The one-dimensional soft-Coulomb model of [He–H–He]⁺

Four electrons on a continuous line repel by w(r) = 1/√(r² + 0.25), in atomic units. Fixed nuclei of charges 2, 1 and 2 at x = −3.5, −0.5 and 3.5 attract each with v(x) = −2/√((x + 3.5)² + 0.25) − 1/√((x + 0.5)² + 0.25) − 2/√((x − 3.5)² + 0.25). E is the lowest singlet, and E′ the lowest triplet. Nuclear repulsion is not included.

Bounds, including those on v and orbital energies, are rounded outwards (lower ones down, upper ones up). Gaps come from the printed numbers.

Cutting the line at ±10 with Neumann conditions can only lower E, and v ≥ −0.560 outside. With one, two, three or four electrons out there, their repulsion dropped and the rest bounded as below, the energy is at least −8.315 − 0.560 = −8.875, −6.388 − 2 × 0.560 = −7.508, −3.313 − 3 × 0.560 = −4.993 or −4 × 0.560 = −2.240. So a lower bound for |x| < 10 holds on the whole line, up to −8.875.

At the nuclei, v(−3.5) = −4 − 1/√9.25 − 2/√49.25 = −4.614, v(−0.5) = −2/√9.25 − 2 − 2/√16.25 = −3.154 and v(3.5) = −2/√49.25 − 1/√16.25 − 4 = −4.533. Inside the cuts, orbitals 1 to 7 have energies of at least −3.313, −3.222, −2.391, −1.793, −1.635, −1.250, −0.996. Dropping w gives E ≥ −2 × 3.313 − 2 × 3.222 = −13.070.

A preliminary trial state gives E ≤ −9.86. Bazley's inequality w ≥ P[P(w + c)⁻¹P]⁻¹P − c holds for any projection P and shift c > 0. If P keeps the orbital products with energy under the cutoff −9.86 + 6c, all others stay at or above −9.86, and a finite matrix gives the bound. Projected singly, the pairs in the orbitals (1,1,2,2), even or odd under exchange, would trade means for harmonic means:
pair | number | ⟨w⟩ | 1/⟨1/(w + 0.1)⟩ − 0.1
(1,1) even | 1 | 1.364 | 1.182
(1,2) odd | 3 | 0.147 − 1×10⁻⁵ ≈ 0.147 | 0.146
(1,2) even | 1 | 0.147 + 1×10⁻⁵ ≈ 0.147 | 0.146
(2,2) even | 1 | 1.376 | 1.202
First order is about −13.070 + 1.364 + 3 × 0.147 + 0.147 + 1.376 ≈ −9.742. The cutoff −9.26 keeps 86 singlets and gives −10.004. The best trial state's main configurations in the first eight orbitals have these uncertified weights.
orbitals | energy | in that matrix's lowest state | in the best trial state
(1,1,2,2) | −2 × 3.313 − 2 × 3.222 = −13.070 | 0.9021 | 0.8530
(1,2,2,3) | −3.313 − 2 × 3.222 − 2.391 = −12.148 | 0.0582 | 0.0820
(1,1,2,3) | −2 × 3.313 − 3.222 − 2.391 = −12.239 | 0.0063 | 0.0096
(1,1,2,6) | −2 × 3.313 − 3.222 − 1.250 = −11.098 | 0.0063 | 0.0085
(1,2,2,6) | −3.313 − 2 × 3.222 − 1.250 = −11.007 | 0.0055 | 0.0073
(1,1,2,7) | −2 × 3.313 − 3.222 − 0.996 = −10.844 | 0.0041 | 0.0059
(1,2,2,7) | −3.313 − 2 × 3.222 − 0.996 = −10.753 | 0.0027 | 0.0038
all others | – | 0.0148 | 0.0299

Rayleigh–Ritz with walls at ±10 gives upper bounds, and gaps are relative to w's effect, 3.18.
c | cutoff | Neumann states | lower | upper | gap | time
0.1 | −9.26 | 86 | −10.01 | −9.87 | 4.4% | 0.098 s
0.3 | −8.06 | 248 | −9.957 | −9.885 | 2.3% | 0.19 s
0.7 | −5.66 | 1265 | −9.923 | −9.894 | 0.91% | 1.6 s
So −9.923 ≤ E ≤ −9.894. Removing electrons in turn (the least spin is lowest, by Lieb–Mattis) leaves [He–H–He]²⁺ in [−8.3079, −8.2988], costing 1.5861 to 1.6242, then [He–H–He]³⁺ in [−6.38725, −6.38724], costing 1.91155 to 1.92066, then [He–H–He]⁴⁺ in [−3.31291, −3.31290], costing 3.07433 to 3.07435.

The same method encloses the other state.
state | bound without w (inside the cuts) | main orbitals and weight | lower | upper | minus E
lowest triplet | −12.239 | (1,2,2,3), 96% | −9.663 | −9.633 | [0.231, 0.290]

Moving the three nuclei gives:
spacings | nuclear repulsion | that plus E | E′ − E
2, 3 | 2w(2) + 2w(3) + 4w(5) = 2.4238 | [−8.389, −8.352] | [0.420, 0.504]
2.5, 3.5 | 2w(2.5) + 2w(3.5) + 4w(6) = 2.0145 | [−8.281, −8.241] | [0.292, 0.382]
3, 4 | 2w(3) + 2w(4) + 4w(7) = 1.7237 | [−8.200, −8.170] | [0.231, 0.290]
3.5, 4.5 | 2w(3.5) + 2w(4.5) + 4w(8) = 1.5064 | [−8.195, −8.119] | [0.167, 0.293]
4.5, 5.5 | 2w(4.5) + 2w(5.5) + 4w(10) = 1.2034 | [−8.168, −8.085] | [0.138, 0.275]